What an optimal T2′ certificate looks like

Example 1: SBr⁺ at 2.70 Å (triplet), in 6-31G

SBr⁺, with its nuclei 2.70 Å apart along z. We keep 12 electrons in 21 localized ROHF/6-31G orbitals of the triplet, and freeze 38 core electrons. Filled in Hartree–Fock: 1 = s(S), 2 = σ(S–Br), 3 = s(Br), 4 = px(Br), 5 = py(Br). Half filled: 6 = px(S), 7 = py(S). Empty: 8 = σ*(S–Br). Outer (empty, and beyond the valence shells): 9–12 = s, px, py, pz on S; 13–21 = s, px, py, pz, dxy, dyz, dz², dxz, dx²−y² on Br.

H is the Hamiltonian in these orbitals, defined by its integrals rounded to doubles, and E₀ is its lowest triplet energy, in this finite basis and not the continuum. Energies are in millihartree, measured from the Hartree–Fock energy, rounded to −2969.13461 hartree. Hartree–Fock means the solution that our iterations reach, which need not be the lowest. Bounds are proved, rounding errors included, and other numbers are only computed. The bounds are rounded outwards, and the windows between them come from the printed numbers. A solve can stop short of its optimum, usually by under 0.1 millihartree, so two solves of the same program can differ slightly.

A lower bound L comes from a semidefinite program that writes H − L as a sum of squares, plus terms that vanish at this electron number and spin. The P, Q and G conditions supply the squares O†O in which O is a sum of terms a_p a_q (P), of terms a†_p a†_q (Q), or of terms a†_p a_q and a constant (G). The T2′ condition supplies (C + u)†(C + u) + (C + v)(C + v)†, whose three-body parts cancel. Here C is a sum of cubic terms a†_p a_q a_r, and u and v are sums of single annihilators. We take the state with S_z = S, and use the terms of T2′ that change S_z by ½. The dual program minimizes the energy over one- and two-electron density matrices that give the vanishing terms a zero mean and no allowed square a negative one. No real state need have these relaxed density matrices. A square's mean is a quadratic form in its coefficients, so each condition says that this form's matrix has no negative eigenvalue. To write it, we normal-order the terms with respect to Hartree–Fock, and count distinct products of spin-orbital operators as orthonormal.

An upper bound comes from a trial state, for which we try two or more choices of orbitals and starting point, suggested by a rough solve with T2′, and keep the most promising. Apart from the bound, we compute the state's second-order perturbation correction, from a random sample of its terms if there are too many to sum. After the rough solve, each solve starts near the trial state's density matrices or from an earlier solution, so a relaxed value that hardly affects the lower bound can stay too close to the trial state's.

A selected-CI trial state of about 500,000 determinants in localized orbitals gives E₀ ≤ −109.9, and second-order perturbation theory would lower its energy by 0.04. P, Q and G give E₀ ≥ −138.5, so the window between the bounds is 28.6 wide. Adding T2′ gives E₀ ≥ −113.3, a window of 3.4.

Where the energy is. The pair energy of two occupied orbitals is the mean of the terms of H that move an electron from each into the empty orbitals.
pair (a selection) | in the trial state | relaxed, with P, Q and G | relaxed, with T2′ too
1,1: s(S), s(S) | −3.3 | −4.5 | −3.4
1,2: s(S), σ(S–Br) | −3.8 | −5.1 | −3.8
2,2: σ(S–Br), σ(S–Br) | −22.9 | −22.7 | −22.2
2,3: σ(S–Br), s(Br) | −3.8 | −4.2 | −3.7
3,3: s(Br), s(Br) | −5.0 | −6.6 | −4.8
3,5: s(Br), py(Br) | −3.8 | −4.8 | −3.8
5,5: py(Br), py(Br) | −2.9 | −3.7 | −2.9

Where the slack is. The certificate isn't unique, since a conserved quantity such as N̂ times an annihilator can be moved between C and u and v. We move all of those out of C, which makes its coefficients traceless. A block's weight is the sum of its squared coefficients, its rank counts its orthogonal squares that weigh over 1 millihartree, and its slack is the mean of its squares in the trial state. The slacks add up to the window, apart from rounding. With T2′, the ranks can depend on how many squares our solver starts with, and need not be what the optimum requires. With P, Q and G alone:
block | rank | weight | slack
same-spin P | 174 | 44000 | 2.23
opposite-spin P | 211 | 46000 | 3.42
same-spin Q | 14 | 330 | 0.51
opposite-spin Q | 26 | 2200 | 3.61
spin-conserving G | 148 | 34000 | 15.22
spin-flip G | 120 | 14000 | 3.50
With T2′:
block | rank | weight | slack
same-spin P | 66 | 6700 | 0.04
opposite-spin P | 77 | 10000 | 0.04
same-spin Q | 11 | 210 | 0.08
opposite-spin Q | 12 | 1100 | 0.18
spin-conserving G | 25 | 2000 | 0.10
spin-flip G | 12 | 130 | 0.01
T2′ | 61 | 56000 | 2.92

Dressed annihilators. The Hartree–Fock state is annihilated by a_s if s is empty and by a†_s if s is filled. So call a_s the leading term of s, in u if s is empty and in v if it is filled. Let Z be the Gram matrix of the T2′ squares' coefficients, and let W be its block on the leading terms. Column s of Z W⁻¹ defines a square τ_s with the coefficient 1 on the leading term of s and 0 on the other leading terms. Here W is nearly singular, so in forming the τ_s we don't count the leading terms of 4↑, 5↑, 8↑, 4↓, 5↓, 6↓ and 7↓. With no repulsion, W could be f − μ on the empty orbitals and μ − f on the filled ones, for the Fock matrix f and a Fermi level μ. The table compares them, for the valence orbitals and one outer orbital of each type. It then gives, in thousandths, the trial state's mean of the leading term's square alone (n_s or 1 − n_s, for one spin), its mean of τ_s, and the mean of τ_s at the relaxed density matrices of P, Q and G, where a negative value is a violation. We start the solver with each W_ss near |f_ss − μ|. We stop it once the bound has settled, so a W_ss that hardly affects the bound can still be well off its optimal value.
orbital (a selection) | f_ss | W_ss | leading term alone | τ_s | τ_s, relaxed
1↑ s(S) | −1280 | 300 | 8.7 | 0.35 | −4.1
1↓ s(S) | −1062 | 326 | 12.5 | 0.87 | −9.0
2↑ σ(S–Br) | −782 | 123 | 86.7 | 2.70 | −14.9
2↓ σ(S–Br) | −742 | 91 | 148.2 | 6.72 | −34.8
3↑ s(Br) | −1232 | 447 | 8.3 | 0.16 | −4.4
3↓ s(Br) | −1229 | 422 | 8.4 | 0.29 | −5.5
4↑ px(Br) | −694 | 11 | 7.1 | – | –
4↓ px(Br) | −688 | 3 | 85.0 | – | –
5↑ py(Br) | −694 | 11 | 7.1 | – | –
5↓ py(Br) | −688 | 3 | 85.0 | – | –
6↑ px(S) | −791 | 49 | 15.2 | 2.43 | −10.5
6↓ px(S) | −257 | 13 | 90.6 | – | –
7↑ py(S) | −791 | 49 | 15.2 | 2.43 | −10.5
7↓ py(S) | −257 | 13 | 90.6 | – | –
8↑ σ*(S–Br) | −336 | 1 | 117.9 | – | –
8↓ σ*(S–Br) | −315 | 27 | 135.2 | 10.29 | −37.0
9↑ outer s(S) | 206 | 463 | 2.7 | 0.10 | −0.5
10↑ outer px(S) | 232 | 522 | 4.2 | 0.08 | −2.1
13↑ outer s(Br) | 214 | 463 | 3.5 | 0.07 | −1.2
14↑ outer px(Br) | 268 | 533 | 4.8 | 0.07 | −1.3
17↑ outer dxy(Br) | 4134 | 4014 | 0.2 | 0.00 | −0.1

Off the diagonal, for spin up:
orbitals (a selection) | f_st | W_st
1,2 (occupied) | −135 | 63
2,3 (occupied) | −99 | 69
4,6 (occupied) | −30 | 19
12,19 (empty) | −102 | −84
9,19 (empty) | −89 | −65
13,19 (empty) | 74 | 30
9,13 (empty) | −72 | −66

Double excitations. If the state has the amplitude t on the excitation i↑ j↓ → a↑ b↓, then to first order τ_a needs the term −t a†_b↓ a_j↓ a_i↑ and τ_i the term t a†_j↓ a_b↓ a_a↑, in order to vanish on it. First-order perturbation theory with the diagonal of f gives t = −(ai|bj)/Δ, where Δ = f_aa + f_bb − f_ii − f_jj. The trial state's counterpart is ⟨a†_a↑ a†_b↓ a_j↓ a_i↑⟩.
i,j → a,b (a selection) | (ai|bj) | Δ | first-order t | trial state | coefficient in τ_a | in τ_i
1,1 → 8,8: s(S), s(S) → σ*(S–Br), σ*(S–Br) | 37 | 1691 | −0.022 | −0.027 | – | −0.041
1,2 → 8,8: s(S), σ(S–Br) → σ*(S–Br), σ*(S–Br) | −9 | 1371 | 0.007 | 0.025 | – | 0.033
1,4 → 8,6: s(S), px(Br) → σ*(S–Br), px(S) | −1 | 1375 | 0.001 | 0.029 | – | 0.007
2,1 → 8,8: σ(S–Br), s(S) → σ*(S–Br), σ*(S–Br) | −9 | 1193 | 0.008 | 0.035 | – | 0.028
2,2 → 8,8: σ(S–Br), σ(S–Br) → σ*(S–Br), σ*(S–Br) | 113 | 873 | −0.129 | −0.181 | – | −0.173
2,2 → 12,8: σ(S–Br), σ(S–Br) → outer pz(S), σ*(S–Br) | −30 | 1527 | 0.020 | 0.028 | −0.019 | 0.007
2,4 → 8,6: σ(S–Br), px(Br) → σ*(S–Br), px(S) | 20 | 877 | −0.023 | −0.107 | – | −0.064
3,2 → 8,8: s(Br), σ(S–Br) → σ*(S–Br), σ*(S–Br) | −13 | 1323 | 0.010 | 0.039 | – | 0.031
3,3 → 8,8: s(Br), s(Br) → σ*(S–Br), σ*(S–Br) | 74 | 1810 | −0.041 | −0.030 | – | −0.056
4,2 → 8,6: px(Br), σ(S–Br) → σ*(S–Br), px(S) | 1 | 843 | −0.001 | −0.022 | – | –
4,2 → 14,8: px(Br), σ(S–Br) → outer px(Br), σ*(S–Br) | 31 | 1389 | −0.022 | −0.021 | 0.025 | –
4,4 → 8,8: px(Br), px(Br) → σ*(S–Br), σ*(S–Br) | 19 | 731 | −0.026 | −0.027 | – | –
4,4 → 14,14: px(Br), px(Br) → outer px(Br), outer px(Br) | 51 | 1920 | −0.027 | −0.031 | 0.035 | –
4,5 → 14,15: px(Br), py(Br) → outer px(Br), outer py(Br) | 37 | 1920 | −0.019 | −0.021 | 0.025 | –
6,1 → 10,9: px(S), s(S) → outer px(S), outer s(S) | 43 | 2333 | −0.018 | −0.022 | 0.023 | −0.025
6,2 → 8,6: px(S), σ(S–Br) → σ*(S–Br), px(S) | 14 | 940 | −0.015 | −0.088 | – | −0.103
6,4 → 10,6: px(S), px(Br) → outer px(S), px(S) | −7 | 1454 | 0.005 | 0.021 | −0.007 | 0.003

Other terms. These are the largest coefficients of a†_p↓ a_q↓ a_r↑ in some of the τ_s for spin up. Before each we give the integral (sr|pq), to which its product with a†_s contributes.

τ_2, led by σ(S–Br):
p,q,r | (sr|pq) | coefficient
1,2,1: s(S), σ(S–Br), s(S) | 62 | −0.25
1,1,8: s(S), s(S), σ*(S–Br) | 137 | −0.22
1,8,1: s(S), σ*(S–Br), s(S) | 47 | −0.20
9,12,1: outer s(S), outer pz(S), s(S) | 43 | −0.18
2,8,8: σ(S–Br), σ*(S–Br), σ*(S–Br) | 113 | −0.17
3,3,8: s(Br), s(Br), σ*(S–Br) | −125 | 0.16
7,7,8: py(S), py(S), σ*(S–Br) | 114 | −0.16
6,6,8: px(S), px(S), σ*(S–Br) | 114 | −0.16

τ_9, led by outer s(S):
p,q,r | (sr|pq) | coefficient
10,6,9: outer px(S), px(S), outer s(S) | −42 | 0.07
11,7,9: outer py(S), py(S), outer s(S) | −42 | 0.07
1,6,6: s(S), px(S), px(S) | −4 | 0.05
1,7,7: s(S), py(S), py(S) | −4 | 0.05
9,6,10: outer s(S), px(S), outer px(S) | 14 | 0.05
9,7,11: outer s(S), py(S), outer py(S) | 14 | 0.05
8,2,9: σ*(S–Br), σ(S–Br), outer s(S) | 70 | −0.04
7,7,9: py(S), py(S), outer s(S) | 355 | −0.04

τ_11, led by outer py(S):
p,q,r | (sr|pq) | coefficient
11,7,11: outer py(S), py(S), outer py(S) | −42 | 0.07
7,7,7: py(S), py(S), py(S) | −100 | −0.06
10,6,11: outer px(S), px(S), outer py(S) | −43 | 0.06
9,7,9: outer s(S), py(S), outer s(S) | 14 | 0.05
11,7,7: outer py(S), py(S), py(S) | 56 | 0.04
6,6,7: px(S), px(S), py(S) | −87 | −0.04
12,8,11: outer pz(S), σ*(S–Br), outer py(S) | −34 | 0.03
12,2,11: outer pz(S), σ(S–Br), outer py(S) | −28 | 0.03

τ_14, led by outer px(Br):
p,q,r | (sr|pq) | coefficient
3,4,3: s(Br), px(Br), s(Br) | −41 | −0.05
21,21,4: outer dx²−y²(Br), outer dx²−y²(Br), px(Br) | −171 | −0.05
17,17,4: outer dxy(Br), outer dxy(Br), px(Br) | −171 | −0.05
20,4,20: outer dxz(Br), px(Br), outer dxz(Br) | −28 | −0.04
12,12,4: outer pz(S), outer pz(S), px(Br) | −7 | 0.04
14,4,14: outer px(Br), px(Br), outer px(Br) | −38 | 0.04
4,14,4: px(Br), outer px(Br), px(Br) | 51 | 0.04
9,9,4: outer s(S), outer s(S), px(Br) | −7 | 0.04

How the squares rebuild H. The term a†_s↑ a†_p↓ a_q↓ a_r↑ has the coefficient (sr|pq) in H. The T2′ squares supply it through products of a cubic term with a single operator from u or v, which can carry any of the four indices, and through products of two cubic terms. Up to rounding, the parts in each row add up to the integral.
integral (a selection) | value | single s | single r | single p | single q | two cubic terms | P | Q and G
(1,2|1,2) | 62 | 19 | 0 | 13 | 1 | −6 | 0 | 35
(1,7|1,7) | 109 | 27 | 2 | 24 | 2 | 8 | 0 | 46
(1,7|9,11) | 63 | 30 | 4 | 0 | 4 | 23 | 1 | 0
(2,8|2,8) | 113 | 20 | 0 | 20 | 10 | 54 | 0 | 9
(3,4|3,4) | 104 | 6 | 1 | 1 | 0 | 2 | 0 | 94
(3,5|13,15) | 59 | 28 | 1 | 1 | 13 | 12 | 2 | 1
(3,8|3,8) | 74 | 22 | 0 | 20 | 1 | 6 | 0 | 24
(6,10|6,10) | 56 | 1 | 21 | −1 | 22 | 4 | 3 | 6
(9,11|9,11) | 59 | 5 | 5 | 0 | 3 | 8 | 39 | 0

Example 2: the triplet CH₂NP (SMILES C=N[P]) with its C–N bond stretched to 2.15 Å, in 6-31G

The definitions and methods carry over from above, with every symbol now referring to this example.

The triplet CH₂NP (SMILES C=N[P]), with its C–N bond stretched from 1.28 to 2.15 Å. Its nuclei are fixed at these points, in Å:
C 0.405 −2.175 0
N −0.468 −0.21 0
P −0.025 1.328 0
H4 1.474 −2.371 0
H5 −0.259 −3.029 0
We keep 16 electrons in 28 localized ROHF/6-31G orbitals of the triplet, and freeze 14 core electrons. Filled in Hartree–Fock: 1 = σ(C–H4), 2 = σ(C–H5), 3 = sp(N), 4 = σ(N–P), 5 = π(N–P), 6 = πz(N–P), 7 = s(P). Half filled: 8 = sp(C), 9 = pz(C). Empty: 10 = σ*(C–H4), 11 = σ*(C–H5), 12 = σ*(N–P), 13 = π*(N–P), 14 = πz*(N–P). Outer (empty, and beyond the valence shells): 15–18 = s, px, py, pz on C; 19–22 = s, px, py, pz on N; 23–26 = s, px, py, pz on P; 27 = s on H4; 28 = s on H5.

Energies are in millihartree, measured from the Hartree–Fock energy, rounded to −433.91333 hartree.

A selected-CI trial state of about 1 million determinants in localized orbitals gives E₀ ≤ −311.9, and second-order perturbation theory would lower its energy by 4.1. P, Q and G give E₀ ≥ −402.6, so the window between the bounds is 90.7 wide. Adding T2′ gives E₀ ≥ −320.3, a window of 8.4.

Where the energy is.
pair (a selection) | in the trial state | relaxed, with P, Q and G | relaxed, with T2′ too
1,1: σ(C–H4), σ(C–H4) | −15.9 | −19.9 | −16.3
2,2: σ(C–H5), σ(C–H5) | −16.3 | −20.4 | −16.7
3,3: sp(N), sp(N) | −10.4 | −16.5 | −10.7
3,6: sp(N), πz(N–P) | −9.9 | −12.2 | −10.3
4,4: σ(N–P), σ(N–P) | −11.4 | −16.2 | −11.8
4,5: σ(N–P), π(N–P) | −20.9 | −23.9 | −21.2
4,6: σ(N–P), πz(N–P) | −22.1 | −25.8 | −22.5
5,5: π(N–P), π(N–P) | −23.7 | −24.6 | −23.8
5,6: π(N–P), πz(N–P) | −35.9 | −41.7 | −36.2
6,6: πz(N–P), πz(N–P) | −28.0 | −28.9 | −28.2
7,7: s(P), s(P) | −10.0 | −16.1 | −10.5

Where the slack is. With P, Q and G alone:
block | rank | weight | slack
same-spin P | 294 | 16000 | 5.73
opposite-spin P | 350 | 20000 | 11.33
same-spin Q | 9 | 170 | 0.82
opposite-spin Q | 26 | 2200 | 9.60
spin-conserving G | 259 | 29000 | 51.79
spin-flip G | 191 | 8000 | 11.30
With T2′:
block | rank | weight | slack
same-spin P | 92 | 1500 | 0.01
opposite-spin P | 114 | 5000 | 0.09
same-spin Q | 0 | under 1 | 0.00
opposite-spin Q | 4 | 470 | 0.18
spin-conserving G | 26 | 2600 | 0.97
spin-flip G | 15 | 130 | 0.00
T2′ | 64 | 34000 | 7.05

Dressed annihilators. Here W is nearly singular, so in forming the τ_s we don't count the leading term of 8↑.
orbital (a selection) | f_ss | W_ss | leading term alone | τ_s | τ_s, relaxed
1↑ σ(C–H4) | −734 | 353 | 12.4 | 0.37 | −6.1
1↓ σ(C–H4) | −646 | 262 | 16.8 | 0.66 | −10.8
2↑ σ(C–H5) | −729 | 354 | 12.6 | 0.39 | −6.2
2↓ σ(C–H5) | −645 | 260 | 17.0 | 0.63 | −10.2
3↑ sp(N) | −774 | 303 | 16.5 | 0.96 | −17.0
3↓ sp(N) | −737 | 234 | 27.5 | 2.07 | −18.3
4↑ σ(N–P) | −921 | 506 | 18.8 | 0.61 | −13.3
4↓ σ(N–P) | −914 | 441 | 22.6 | 0.98 | −9.9
5↑ π(N–P) | −448 | 150 | 55.9 | 1.63 | −20.4
5↓ π(N–P) | −429 | 76 | 71.2 | 3.39 | −16.6
6↑ πz(N–P) | −437 | 137 | 64.6 | 1.77 | −23.3
6↓ πz(N–P) | −431 | 79 | 64.9 | 2.80 | −15.1
7↑ s(P) | −654 | 292 | 13.5 | 0.67 | −13.6
7↓ s(P) | −646 | 219 | 15.5 | 1.04 | −14.9
8↑ sp(C) | −396 | 51 | 35.4 | – | –
8↓ sp(C) | 196 | 132 | 33.5 | 2.38 | −18.2
9↑ pz(C) | −380 | 31 | 13.0 | 1.49 | −1.7
9↓ pz(C) | 223 | 93 | 6.1 | 0.84 | −3.1
10↑ σ*(C–H4) | 629 | 510 | 12.8 | 0.30 | −5.6
10↓ σ*(C–H4) | 694 | 572 | 10.4 | 0.21 | −2.7
11↑ σ*(C–H5) | 635 | 514 | 12.7 | 0.28 | −5.2
11↓ σ*(C–H5) | 695 | 575 | 10.4 | 0.20 | −2.6
12↑ σ*(N–P) | 384 | 309 | 22.4 | 0.92 | −12.5
12↓ σ*(N–P) | 392 | 364 | 20.2 | 0.71 | −11.8
13↑ π*(N–P) | 81 | 47 | 86.2 | 6.66 | −39.5
13↓ π*(N–P) | 118 | 110 | 63.3 | 3.21 | −32.3
14↑ πz*(N–P) | 61 | 29 | 67.9 | 7.11 | −10.0
14↓ πz*(N–P) | 71 | 84 | 62.9 | 3.26 | −31.0
15↑ outer s(C) | 1042 | 915 | 1.8 | 0.10 | −0.7
16↑ outer px(C) | 870 | 768 | 2.0 | 0.14 | −1.2
19↑ outer s(N) | 1335 | 1161 | 4.1 | 0.15 | −1.4
20↑ outer px(N) | 1016 | 835 | 4.1 | 0.23 | −2.4
23↑ outer s(P) | 362 | 308 | 3.7 | 0.22 | −0.4
24↑ outer px(P) | 438 | 402 | 2.5 | 0.21 | −1.1
27↑ outer s(H4) | 871 | 735 | 1.4 | 0.09 | 0.0

Off the diagonal, for spin up:
orbitals (a selection) | f_st | W_st
3,4 (occupied) | −252 | 197
4,7 (occupied) | −172 | 139
1,2 (occupied) | −160 | 127
1,8 (occupied) | −71 | 44
11,28 (empty) | 397 | 321
10,27 (empty) | 393 | 316
12,25 (empty) | −180 | −139
12,19 (empty) | −151 | −116

Double excitations.
i,j → a,b (a selection) | (ai|bj) | Δ | first-order t | trial state | coefficient in τ_a | in τ_i
1,1 → 10,10: σ(C–H4), σ(C–H4) → σ*(C–H4), σ*(C–H4) | 147 | 2703 | −0.054 | −0.075 | 0.073 | −0.053
2,2 → 11,11: σ(C–H5), σ(C–H5) → σ*(C–H5), σ*(C–H5) | 150 | 2704 | −0.055 | −0.077 | 0.076 | −0.053
4,4 → 12,12: σ(N–P), σ(N–P) → σ*(N–P), σ*(N–P) | 134 | 2611 | −0.051 | −0.058 | 0.060 | −0.056
4,5 → 12,13: σ(N–P), π(N–P) → σ*(N–P), π*(N–P) | 105 | 1852 | −0.057 | −0.052 | 0.054 | −0.056
4,6 → 12,14: σ(N–P), πz(N–P) → σ*(N–P), πz*(N–P) | 106 | 1807 | −0.059 | −0.053 | 0.056 | −0.057
5,4 → 13,12: π(N–P), σ(N–P) → π*(N–P), σ*(N–P) | 105 | 1835 | −0.057 | −0.050 | 0.059 | −0.057
5,5 → 13,13: π(N–P), π(N–P) → π*(N–P), π*(N–P) | 140 | 1076 | −0.130 | −0.152 | 0.173 | −0.159
5,6 → 13,14: π(N–P), πz(N–P) → π*(N–P), πz*(N–P) | 115 | 1031 | −0.112 | −0.093 | 0.120 | −0.108
5,6 → 14,13: π(N–P), πz(N–P) → πz*(N–P), π*(N–P) | 13 | 1058 | −0.012 | −0.051 | 0.048 | −0.044
6,4 → 14,12: πz(N–P), σ(N–P) → πz*(N–P), σ*(N–P) | 106 | 1804 | −0.059 | −0.052 | 0.073 | −0.061
6,5 → 13,14: πz(N–P), π(N–P) → π*(N–P), πz*(N–P) | 13 | 1018 | −0.013 | −0.050 | 0.042 | −0.048
6,5 → 14,13: πz(N–P), π(N–P) → πz*(N–P), π*(N–P) | 115 | 1045 | −0.110 | −0.098 | 0.143 | −0.119
6,6 → 14,14: πz(N–P), πz(N–P) → πz*(N–P), πz*(N–P) | 144 | 1000 | −0.144 | −0.175 | 0.214 | −0.181
8,3 → 13,8: sp(C), sp(N) → π*(N–P), sp(C) | −21 | 1410 | 0.015 | 0.064 | −0.043 | –
8,5 → 13,8: sp(C), π(N–P) → π*(N–P), sp(C) | −19 | 1102 | 0.017 | 0.064 | −0.056 | –

Other terms.

τ_4, led by σ(N–P):
p,q,r | (sr|pq) | coefficient
9,9,8: pz(C), pz(C), sp(C) | −25 | 0.10
11,11,8: σ*(C–H5), σ*(C–H5), sp(C) | −22 | 0.09
10,10,8: σ*(C–H4), σ*(C–H4), sp(C) | −22 | 0.09
2,2,8: σ(C–H5), σ(C–H5), sp(C) | −23 | 0.09
1,1,8: σ(C–H4), σ(C–H4), sp(C) | −21 | 0.09
18,18,8: outer pz(C), outer pz(C), sp(C) | −21 | 0.08
4,4,4: σ(N–P), σ(N–P), σ(N–P) | 712 | −0.08
17,17,8: outer py(C), outer py(C), sp(C) | −20 | 0.08

τ_13, led by π*(N–P):
p,q,r | (sr|pq) | coefficient
9,9,8: pz(C), pz(C), sp(C) | −82 | −0.64
11,11,8: σ*(C–H5), σ*(C–H5), sp(C) | −74 | −0.49
2,2,8: σ(C–H5), σ(C–H5), sp(C) | −74 | −0.49
10,10,8: σ*(C–H4), σ*(C–H4), sp(C) | −74 | −0.47
1,1,8: σ(C–H4), σ(C–H4), sp(C) | −73 | −0.46
18,18,8: outer pz(C), outer pz(C), sp(C) | −71 | −0.44
7,7,8: s(P), s(P), sp(C) | 51 | 0.43
24,24,8: outer px(P), outer px(P), sp(C) | 36 | 0.40

τ_14, led by πz*(N–P):
p,q,r | (sr|pq) | coefficient
7,14,7: s(P), πz*(N–P), s(P) | 53 | 0.50
14,14,14: πz*(N–P), πz*(N–P), πz*(N–P) | 429 | 0.42
3,6,3: sp(N), πz(N–P), sp(N) | 53 | 0.39
14,6,22: πz*(N–P), πz(N–P), outer pz(N) | −86 | 0.38
13,5,22: π*(N–P), π(N–P), outer pz(N) | −73 | 0.35
3,14,3: sp(N), πz*(N–P), sp(N) | 55 | 0.35
7,7,14: s(P), s(P), πz*(N–P) | 351 | 0.34
7,6,7: s(P), πz(N–P), s(P) | −41 | −0.33

How the squares rebuild H.
integral (a selection) | value | single s | single r | single p | single q | two cubic terms | P | Q and G
(1,10|1,10) | 147 | 18 | 41 | 17 | 41 | 4 | 12 | 14
(1,10|9,18) | −64 | −8 | −16 | −1 | −23 | −7 | 0 | −9
(2,11|2,11) | 150 | 18 | 42 | 17 | 42 | 3 | 13 | 15
(2,11|9,18) | −65 | −8 | −17 | −1 | −23 | −6 | 0 | −9
(3,5|3,13) | 52 | 14 | 2 | 17 | 6 | 5 | 0 | 8
(3,6|3,14) | 53 | 14 | 1 | 17 | 6 | 5 | 0 | 10
(3,6|19,22) | 53 | 22 | 10 | 1 | 6 | 14 | 0 | 0
(6,14|22,14) | −86 | −9 | 0 | −23 | 15 | −38 | 0 | −31
(9,18|9,18) | 111 | 1 | 43 | 0 | 42 | 5 | 9 | 10
(11,28|11,28) | 82 | 0 | −1 | −3 | −8 | −9 | 104 | 0
(14,22|14,22) | 82 | 0 | 32 | −2 | 28 | 5 | 7 | 13

Example 3: triplet carbodiimide with its C–N3 bond stretched to 1.75 Å, in 6-31G

The definitions and methods carry over from above, with every symbol now referring to this example.

Triplet carbodiimide (CH₂N₂, SMILES N=C=N, with its heavy atoms numbered from the left), with its C–N3 bond stretched from 1.27 to 1.75 Å. Its nuclei are fixed at these points, in Å:
N1 0.02 −1.349 0
C −0.469 −0.183 0
N3 0.085 1.477 0
H4 1.017 −1.58 0
H5 1.061 1.782 0
We keep 16 electrons in 28 localized ROHF/6-31G orbitals of the triplet, and freeze 6 core electrons. Filled in Hartree–Fock: 1 = sp(N1), 2 = σ(N1–C), 3 = πz(N1–C), 4 = σ(N1–H4), 5 = σ(C–N3), 6 = sp(N3), 7 = σ(N3–H5). Half filled: 8 = sp(C) − sp(N3), 9 = pz(N3). Empty: 10 = σ*(N1–C), 11 = πz*(N1–C), 12 = σ*(N1–H4), 13 = σ*(C–N3), 14 = σ*(N3–H5). Outer (empty, and beyond the valence shells): 15–18 = s, px, py, pz on N1; 19–22 = s, px, py, pz on C; 23–26 = s, px, py, pz on N3; 27 = s on H4; 28 = s on H5.

Energies are in millihartree, measured from the Hartree–Fock energy, rounded to −147.66855 hartree.

A selected-CI trial state of about 1 million determinants in localized orbitals gives E₀ ≤ −318.8, and second-order perturbation theory would lower its energy by 5.5. P, Q and G give E₀ ≥ −427.2, so the window between the bounds is 108.4 wide. Adding T2′ gives E₀ ≥ −329.5, a window of 10.7.

Where the energy is.
pair (a selection) | in the trial state | relaxed, with P, Q and G | relaxed, with T2′ too
1,1: sp(N1), sp(N1) | −10.6 | −15.6 | −11.1
1,3: sp(N1), πz(N1–C) | −17.1 | −21.3 | −17.8
2,2: σ(N1–C), σ(N1–C) | −10.1 | −16.4 | −10.6
2,3: σ(N1–C), πz(N1–C) | −19.5 | −24.6 | −20.0
3,3: πz(N1–C), πz(N1–C) | −24.6 | −26.7 | −24.7
3,4: πz(N1–C), σ(N1–H4) | −11.1 | −14.7 | −11.7
4,4: σ(N1–H4), σ(N1–H4) | −16.8 | −22.6 | −17.2
5,5: σ(C–N3), σ(C–N3) | −15.6 | −20.9 | −16.0
7,7: σ(N3–H5), σ(N3–H5) | −17.2 | −22.3 | −17.7

Where the slack is. With P, Q and G alone:
block | rank | weight | slack
same-spin P | 300 | 18000 | 5.93
opposite-spin P | 362 | 24000 | 13.00
same-spin Q | 13 | 360 | 1.53
opposite-spin Q | 33 | 2200 | 9.84
spin-conserving G | 277 | 36000 | 65.23
spin-flip G | 203 | 9300 | 12.74
With T2′:
block | rank | weight | slack
same-spin P | 100 | 2200 | 0.01
opposite-spin P | 128 | 6700 | 0.13
same-spin Q | 0 | under 1 | 0.00
opposite-spin Q | 3 | 360 | 0.13
spin-conserving G | 27 | 3000 | 1.45
spin-flip G | 17 | 220 | 0.01
T2′ | 64 | 40000 | 8.85

Dressed annihilators. Here W is nearly singular, so in forming the τ_s we don't count the leading terms of 6↓ and 9↓.
orbital (a selection) | f_ss | W_ss | leading term alone | τ_s | τ_s, relaxed
1↑ sp(N1) | −593 | 261 | 19.6 | 1.38 | −13.8
1↓ sp(N1) | −556 | 141 | 31.6 | 2.48 | −20.7
2↑ σ(N1–C) | −1115 | 714 | 11.9 | 0.49 | −8.9
2↓ σ(N1–C) | −1091 | 610 | 12.9 | 0.59 | −11.1
3↑ πz(N1–C) | −502 | 225 | 45.0 | 1.20 | −16.8
3↓ πz(N1–C) | −475 | 120 | 52.1 | 2.36 | −28.6
4↑ σ(N1–H4) | −875 | 547 | 13.7 | 0.52 | −8.8
4↓ σ(N1–H4) | −852 | 446 | 17.4 | 0.77 | −12.1
5↑ σ(C–N3) | −769 | 423 | 25.4 | 0.85 | −14.6
5↓ σ(C–N3) | −666 | 261 | 38.6 | 1.45 | −28.0
6↑ sp(N3) | −660 | 281 | 11.2 | 1.13 | −5.0
6↓ sp(N3) | −568 | 123 | 13.9 | – | –
7↑ σ(N3–H5) | −936 | 579 | 12.3 | 0.45 | −5.6
7↓ σ(N3–H5) | −864 | 434 | 16.1 | 0.57 | −13.6
8↑ sp(C) − sp(N3) | −449 | 112 | 27.1 | 2.35 | −10.9
8↓ sp(C) − sp(N3) | 97 | 48 | 38.6 | 3.48 | −3.6
9↑ pz(N3) | −520 | 180 | 16.4 | 1.05 | −9.3
9↓ pz(N3) | 151 | 13 | 11.1 | – | –
10↑ σ*(N1–C) | 820 | 614 | 13.7 | 0.52 | −9.3
10↓ σ*(N1–C) | 852 | 718 | 12.6 | 0.43 | −8.1
11↑ πz*(N1–C) | 182 | 51 | 54.0 | 3.79 | −21.2
11↓ πz*(N1–C) | 235 | 169 | 38.2 | 1.01 | −16.8
12↑ σ*(N1–H4) | 547 | 376 | 13.5 | 0.63 | −4.0
12↓ σ*(N1–H4) | 565 | 467 | 11.0 | 0.36 | −2.9
13↑ σ*(C–N3) | 286 | 142 | 44.3 | 2.59 | −30.5
13↓ σ*(C–N3) | 372 | 282 | 27.9 | 0.92 | −16.3
14↑ σ*(N3–H5) | 536 | 383 | 14.4 | 0.64 | −6.1
14↓ σ*(N3–H5) | 576 | 489 | 12.7 | 0.34 | −3.5
15↑ outer s(N1) | 1458 | 1251 | 2.2 | 0.13 | −0.6
16↑ outer px(N1) | 1172 | 982 | 2.7 | 0.15 | −0.5
19↑ outer s(C) | 869 | 714 | 3.2 | 0.21 | −0.6
20↑ outer px(C) | 777 | 644 | 3.3 | 0.21 | −1.1
27↑ outer s(H4) | 837 | 675 | 1.2 | 0.16 | 0.4

Off the diagonal, for spin up:
orbitals (a selection) | f_st | W_st
6,7 (occupied) | −243 | 202
2,4 (occupied) | −161 | 138
5,6 (occupied) | −160 | 116
1,2 (occupied) | −145 | 120
12,27 (empty) | 383 | 308
14,28 (empty) | 382 | 313
10,17 (empty) | −183 | −143
15,19 (empty) | −168 | −157

Double excitations.
i,j → a,b (a selection) | (ai|bj) | Δ | first-order t | trial state | coefficient in τ_a | in τ_i
1,1 → 13,8: sp(N1), sp(N1) → σ*(C–N3), [sp(C) − sp(N3)] | −32 | 1532 | 0.021 | 0.031 | −0.023 | 0.028
1,1 → 13,13: sp(N1), sp(N1) → σ*(C–N3), σ*(C–N3) | 39 | 1807 | −0.022 | −0.028 | 0.035 | −0.036
1,1 → 17,17: sp(N1), sp(N1) → outer py(N1), outer py(N1) | 69 | 3041 | −0.023 | −0.026 | 0.030 | −0.019
2,2 → 10,10: σ(N1–C), σ(N1–C) → σ*(N1–C), σ*(N1–C) | 155 | 3878 | −0.040 | −0.046 | 0.044 | −0.047
2,3 → 10,11: σ(N1–C), πz(N1–C) → σ*(N1–C), πz*(N1–C) | 116 | 2645 | −0.044 | −0.042 | 0.044 | −0.047
3,1 → 11,8: πz(N1–C), sp(N1) → πz*(N1–C), [sp(C) − sp(N3)] | −52 | 1337 | 0.039 | 0.057 | −0.049 | 0.058
3,1 → 11,13: πz(N1–C), sp(N1) → πz*(N1–C), σ*(C–N3) | 55 | 1612 | −0.034 | −0.036 | 0.043 | −0.043
3,2 → 11,10: πz(N1–C), σ(N1–C) → πz*(N1–C), σ*(N1–C) | 116 | 2627 | −0.044 | −0.043 | 0.052 | −0.051
3,3 → 11,9: πz(N1–C), πz(N1–C) → πz*(N1–C), pz(N3) | −25 | 1310 | 0.019 | 0.035 | −0.004 | 0.042
3,3 → 11,11: πz(N1–C), πz(N1–C) → πz*(N1–C), πz*(N1–C) | 151 | 1394 | −0.108 | −0.139 | 0.158 | −0.152
3,4 → 11,8: πz(N1–C), σ(N1–H4) → πz*(N1–C), [sp(C) − sp(N3)] | 32 | 1633 | −0.020 | −0.026 | 0.032 | −0.029
3,5 → 11,8: πz(N1–C), σ(C–N3) → πz*(N1–C), [sp(C) − sp(N3)] | −25 | 1447 | 0.017 | 0.025 | −0.032 | 0.031
4,4 → 12,12: σ(N1–H4), σ(N1–H4) → σ*(N1–H4), σ*(N1–H4) | 163 | 2839 | −0.057 | −0.073 | 0.064 | −0.065
5,5 → 13,8: σ(C–N3), σ(C–N3) → σ*(C–N3), [sp(C) − sp(N3)] | 65 | 1818 | −0.036 | −0.052 | 0.046 | −0.061
5,5 → 13,13: σ(C–N3), σ(C–N3) → σ*(C–N3), σ*(C–N3) | 133 | 2093 | −0.064 | −0.088 | 0.098 | −0.090
7,7 → 14,14: σ(N3–H5), σ(N3–H5) → σ*(N3–H5), σ*(N3–H5) | 161 | 2912 | −0.055 | −0.075 | 0.064 | −0.066
8,3 → 11,8: [sp(C) − sp(N3)], πz(N1–C) → πz*(N1–C), [sp(C) − sp(N3)] | −19 | 1203 | 0.016 | 0.059 | −0.066 | 0.055
8,5 → 13,8: [sp(C) − sp(N3)], σ(C–N3) → σ*(C–N3), [sp(C) − sp(N3)] | −36 | 1498 | 0.024 | 0.040 | −0.042 | 0.051
8,5 → 13,13: [sp(C) − sp(N3)], σ(C–N3) → σ*(C–N3), σ*(C–N3) | −49 | 1773 | 0.028 | 0.042 | −0.051 | 0.047
9,3 → 11,9: pz(N3), πz(N1–C) → πz*(N1–C), pz(N3) | 9 | 1328 | −0.007 | −0.038 | 0.010 | −0.015
9,5 → 13,9: pz(N3), σ(C–N3) → σ*(C–N3), pz(N3) | −20 | 1623 | 0.012 | 0.038 | −0.039 | 0.036
9,5 → 26,13: pz(N3), σ(C–N3) → outer pz(N3), σ*(C–N3) | 61 | 2463 | −0.025 | −0.023 | 0.027 | −0.023
9,7 → 14,9: pz(N3), σ(N3–H5) → σ*(N3–H5), pz(N3) | 30 | 2071 | −0.014 | −0.032 | 0.029 | −0.031
9,7 → 26,14: pz(N3), σ(N3–H5) → outer pz(N3), σ*(N3–H5) | −81 | 2865 | 0.028 | 0.029 | −0.032 | 0.025

Other terms.

τ_4, led by σ(N1–H4):
p,q,r | (sr|pq) | coefficient
27,12,27: outer s(H4), σ*(N1–H4), outer s(H4) | −68 | 0.17
27,27,12: outer s(H4), outer s(H4), σ*(N1–H4) | −89 | 0.15
27,27,4: outer s(H4), outer s(H4), σ(N1–H4) | 491 | −0.14
12,12,4: σ*(N1–H4), σ*(N1–H4), σ(N1–H4) | 661 | −0.12
27,12,12: outer s(H4), σ*(N1–H4), σ*(N1–H4) | −19 | 0.12
4,4,4: σ(N1–H4), σ(N1–H4), σ(N1–H4) | 729 | −0.09
12,8,12: σ*(N1–H4), [sp(C) − sp(N3)], σ*(N1–H4) | 33 | −0.08
12,12,8: σ*(N1–H4), σ*(N1–H4), [sp(C) − sp(N3)] | 62 | −0.07

τ_5, led by σ(C–N3):
p,q,r | (sr|pq) | coefficient
6,6,13: sp(N3), sp(N3), σ*(C–N3) | −121 | 0.16
9,9,13: pz(N3), pz(N3), σ*(C–N3) | −118 | 0.16
7,7,13: σ(N3–H5), σ(N3–H5), σ*(C–N3) | −112 | 0.15
14,14,13: σ*(N3–H5), σ*(N3–H5), σ*(C–N3) | −102 | 0.15
25,25,13: outer py(N3), outer py(N3), σ*(C–N3) | −95 | 0.14
24,24,13: outer px(N3), outer px(N3), σ*(C–N3) | −75 | 0.13
26,26,13: outer pz(N3), outer pz(N3), σ*(C–N3) | −93 | 0.13
23,23,13: outer s(N3), outer s(N3), σ*(C–N3) | −78 | 0.13

τ_9, led by pz(N3):
p,q,r | (sr|pq) | coefficient
9,9,9: pz(N3), pz(N3), pz(N3) | 663 | −0.28
23,9,23: outer s(N3), pz(N3), outer s(N3) | 37 | −0.27
26,9,26: outer pz(N3), pz(N3), outer pz(N3) | 127 | −0.26
6,9,6: sp(N3), pz(N3), sp(N3) | 83 | −0.26
26,26,9: outer pz(N3), outer pz(N3), pz(N3) | 557 | −0.23
6,6,9: sp(N3), sp(N3), pz(N3) | 617 | −0.20
24,9,24: outer px(N3), pz(N3), outer px(N3) | 14 | −0.16
9,9,11: pz(N3), pz(N3), πz*(N1–C) | 67 | −0.15

τ_11, led by πz*(N1–C):
p,q,r | (sr|pq) | coefficient
11,11,11: πz*(N1–C), πz*(N1–C), πz*(N1–C) | 531 | 0.36
3,11,3: πz(N1–C), πz*(N1–C), πz(N1–C) | 151 | 0.30
9,9,11: pz(N3), pz(N3), πz*(N1–C) | 258 | −0.28
22,11,11: outer pz(C), πz*(N1–C), πz*(N1–C) | 88 | 0.26
3,3,11: πz(N1–C), πz(N1–C), πz*(N1–C) | 495 | 0.25
24,24,11: outer px(N3), outer px(N3), πz*(N1–C) | 235 | −0.25
14,14,11: σ*(N3–H5), σ*(N3–H5), πz*(N1–C) | 215 | −0.25
26,26,11: outer pz(N3), outer pz(N3), πz*(N1–C) | 237 | −0.25

How the squares rebuild H.
integral (a selection) | value | single s | single r | single p | single q | two cubic terms | P | Q and G
(4,12|4,12) | 163 | 35 | 28 | 28 | 35 | 0 | 15 | 21
(5,8|5,8) | 75 | 29 | 1 | 24 | 5 | 9 | 0 | 7
(6,9|6,9) | 83 | 37 | 3 | 18 | 2 | 5 | 0 | 19
(7,14|7,14) | 161 | 34 | 30 | 28 | 36 | 1 | 12 | 20
(7,14|9,26) | −81 | −16 | −12 | 0 | −29 | −8 | 0 | −15
(9,26|9,26) | 127 | 5 | 43 | 0 | 50 | 5 | 7 | 18
(12,27|12,27) | 91 | −5 | −17 | −2 | −14 | −7 | 135 | 2
(14,28|14,28) | 89 | −5 | −10 | −3 | −7 | −10 | 121 | 1